Frustrating spins 1/2 on a 10-site fragment of the triangular lattice

All 10 sites have spin s = 1/2. H = Σ J Sᵢ·Sⱼ over 16 bonds:
J = 1 on 1–3, 2–3, 3–5, 3–6, 4–8, 5–8, 5–9, 6–9, 6–10, 7–10
J = x on 1–2, 4–5, 5–6, 6–7, 8–9, 9–10
As x rises from 0, bound the first point x* at which the ground state's total spin changes.

Bounds are rounded outwards (lower ones down, upper ones up), and the intercepts and slopes of the states' lines are rounded up. Percentages come from the printed bounds.

Write H = A + xB. For x ≤ 0, Lieb–Mattis applies to the sublattices {1,2,4,5,6,7} and {3,8,9,10}, of spins 6×1/2 = 3 and 4×1/2 = 2, so S = 1. Let E be the lowest energy with S = 1, and F that of the other 5 sectors. Certified diagonalization (<0.1 s) gives, at x = 0:
S | multiplets | energy ≥ | slope ⟨B⟩ ≤
0 | 42 | −3.792 | 1.174
1 | 90 | −4.192 | 1.132
2 | 75 | −3.298 | 1.216
3 | 35 | −2.059 | 1.190
4 | 9 | −0.295 | 1.338
The one sector left out has energy ≥ 2.499.

Split B into solvable pieces, with S(…) summing spins:
  0.5 S₅·S(4,6) ≥ −0.5×(1/2)×(1 + 1) = −0.5; likewise S₆·S(5,7)
  S₉·S(8,10) ≥ −(1/2)×(1 + 1) = −1
  S₁·S₂ ≥ −(1/2)×(1/2 + 1) = −0.75
  0.5 S₄·S₅ ≥ −0.5×(1/2)×(1/2 + 1) = −0.375; likewise S₆·S₇
Pairs in several pieces get their full J: 2×0.5 = 1 on 4–5, 5–6 (and pairs equivalent by symmetry). So B ≥ −2×0.5 − 1 − 0.75 − 2×0.375 = −3.5. By Weyl, F ≥ −3.792 − 3.5x while E's state at x = 0 gives E ≤ −4.191 + 1.132x, so x* ≥ 0.399/4.632 ≥ 0.0861.

E and F are concave, so they lie above their chords and below their states' lines ⟨A⟩ + x⟨B⟩. The spin holds while one of E's lines is under F's chords, and has changed once one of F's lines is under E's chords. A coarse scan first finds the spin changed at x = 0.5, so start there.
x = 0.5: E ≥ −3.726 with line −4.037 + 0.623x, and F ≥ −3.779 (S = 0) with line −3.542 − 0.471x.
  −4.037 + 0.623x minus F's chord is −0.245 at 0 and 0.0535 at 0.5, so x* ≥ 0.5×0.245/0.2985 ≥ 0.410.
  −3.542 − 0.471x minus E's chord is 0.65 at 0 and −0.0515 at 0.5, so x* ≤ 0.5×0.65/0.7015 ≤ 0.464.
x = 0.45: E ≥ −3.76 with line −4.078 + 0.711x, and F ≥ −3.757 (S = 0) with line −3.583 − 0.385x.
  [0, 0.45] is safe: at worst, at 0.45, −3.758 < −3.757.
  −4.078 + 0.711x minus F's chord is −0.00105 at 0.45 and 0.0565 at 0.5, so x* ≥ 0.45 + 0.05×0.00105/0.05755 ≥ 0.4509.
  −3.583 − 0.385x minus E's chord is 0.00375 at 0.45 and −0.0495 at 0.5, so x* ≤ 0.45 + 0.05×0.00375/0.05325 ≤ 0.4536.
x = 0.455: E ≥ −3.7556 with line −4.0751 + 0.7025x, and F ≥ −3.7587 (S = 0) with line −3.5796 − 0.3934x.
  −4.0751 + 0.7025x minus F's chord is −0.001975 at 0.45 and 0.0032375 at 0.455, so x* ≥ 0.45 + 0.005×0.001975/0.0052125 ≥ 0.4518.
  −3.5796 − 0.3934x minus E's chord is 0.00337 at 0.45 and −0.002997 at 0.455, so x* ≤ 0.45 + 0.005×0.00337/0.006367 ≤ 0.4527.

So 0.4518 ≤ x* ≤ 0.4527. The width is 0.20% of the lower end, and Weyl's bound reached 19% of that end. Classical spins start to cant near 0.333. Further diagonalization finds a ground state with S = 0 at x = 0.454, 0.5, 1, 1.5, 2, 3, 5 and 10.